Free energy of the five-state Potts ferromagnet on the square lattice

The infinite square lattice has a site at each integer (x,y). Bonds join sites that differ by (1,0) or (0,1). Each site has one of the colours a, b, c, d, e, and δᵢⱼ is 1 for equal colours and 0 otherwise. The Boltzmann weight has a factor 2^δᵢⱼ for each bond. Z sums these weights on a box of N sites with free boundaries. Bound p = lim (ln Z)/N, which is −βf per site.

Bounds are rounded outwards (lower ones down, upper ones up). Gaps and percentages come from the printed numbers.

The best product state found is uniform. By Gibbs–Bogoliubov, p is at least any state's entropy plus its mean log weight, here ln 5 + (2/5) ln 2, so p ≥ 1.8866.

Order the sites by y, then x, and write the weight as a product of one factor W per site, which depends on that site and on a few earlier ones, its shield. Summing over the last site turns its W into a number R(shield), and so on backwards, so each site multiplies Z by between min R and max R. Moving a positive factor from some sites in one W to their translates in another leaves p unchanged, and can make R more even. Site 0 is the origin, and its shield is the first k of 1, 2, … = (−1,0), (0,−1), (1,−1), (2,−1), (3,−1), (−2,0), (4,−1), (−3,0). Shield states are listed up to permuting the colours.

With nothing moved, only the sites that interact with site 0 matter.
W = 2^(δ₀₁ + δ₀₂), so R(aa) = 4 + 4 = 8, R(ab) = 2×2 + 3 = 7.
Hence 7 ≤ e^p ≤ 8, and 1.945 ≤ p ≤ 2.080.

At k = 3, move factors from 1,2 to 0,3 and 2,3 to 1,0.
W = 2^(δ₀₁ + δ₀₂) · (15/13)^(δ₀₃ − δ₁₂) · (35/34)^(δ₀₁ − δ₂₃), so R(aaa) = 4 + 4×442/525 = 3868/525, R(aab) = 182/51 + 1 + 3×13/15 = 1828/255, R(aba) = 525/221 + 2 + 3 = 1630/221, R(abb) = 2 + 204/91 + 3×34/35 = 3256/455, R(abc) = 35/17 + 2 + 15/13 + 2 = 1594/221.
Hence 3256/455 ≤ e^p ≤ 1630/221, and 1.967 ≤ p ≤ 1.999.

At k = 4, move factors from 1,2 to 0,3; 1,3 to 0,4 and 2,3 to 1,0.
W = 2^(δ₀₁ + δ₀₂) · (52/45)^(δ₀₃ − δ₁₂) · (37/36)^(δ₀₄ − δ₁₃) · (35/34)^(δ₀₁ − δ₂₃), so R(aaaa) = 4.000 + 4×0.818 = 7.272, R(aaab) = 7.186, R(aaba) = 7.258, R(aabb) = 7.187, R(aabc) = 3.5633 + 1 + 0.8894 + 2×0.8654 ≈ 7.184, R(abaa) = 7.244, R(abab) = 7.234, R(abac) = 7.207, R(abba) = 7.215, R(abbb) = 7.222, R(abbc) = 7.186, R(abca) = 7.272, R(abcb) = 7.270, R(abcc) = 7.246, R(abcd) = 7.242.
Hence, rounding outwards, 7.183 ≤ e^p ≤ 7.272, and 1.971 ≤ p ≤ 1.985.

Next, arbitrary moved factors are optimized for each side separately, the lower one by a local search. The upper bound is then the Markov entropy decomposition, which replaces the entropy per site by that of a site given its shield. Gaps are relative to Δ = p − 1.8867, the gain over uniformly random states, which is 0.0908 at the midpoint of the best bounds.
k | shield states | p ≥ | p ≤ | gap/Δ | time
2 | 2 | 1.945 | 2.080 | 149% | 0.04 s
3 | 5 | 1.972 | 1.998 | 29% | 0.04 s
4 | 15 | 1.9755 | 1.9813 | 6.4% | 0.06 s
5 | 52 | 1.9760 | 1.9812 | 5.7% | 0.07 s
6 | 202 | 1.9770 | 1.9782 | 1.3% | 0.1 s
7 | 855 | 1.97719 | 1.97804 | 0.94% | 0.3 s
8 | 3,845 | 1.97736 | 1.97758 | 0.24% | 3 s

Adding (1,−1) at k = 3 divides the gap by 5.2, while adding (3,−1) at k = 5 removes 10% of it. The Bethe approximation, 1.9741, lies 3.6% of Δ below the best lower bound. At k = 6, the upper bound is 2.080 with nothing moved, no better with one-site factors, 1.9807 with pairs, 1.9783 with triples and 1.9782 with four-site factors, as with all factors.

The local distribution that attains the k = 8 upper bound has, uncertified, ⟨δᵢⱼ⟩ = 0.346, against 0.200 in the product state. With the weight 2^(δᵢⱼ) changed to w^(δᵢⱼ), w = 40/21 gives p ≤ 1.94452 and w = 21/10 gives p ≤ 2.01207. As p is convex in ln w, with slope 2⟨δᵢⱼ⟩, chords to p ≥ 1.97736 prove 0.336 ≤ ⟨δᵢⱼ⟩ ≤ 0.356, averaged over bonds. For the entropy s = p − 2⟨δᵢⱼ⟩ ln(2) that means 1.483 ≤ s ≤ 1.512, out of ln 5 = 1.609.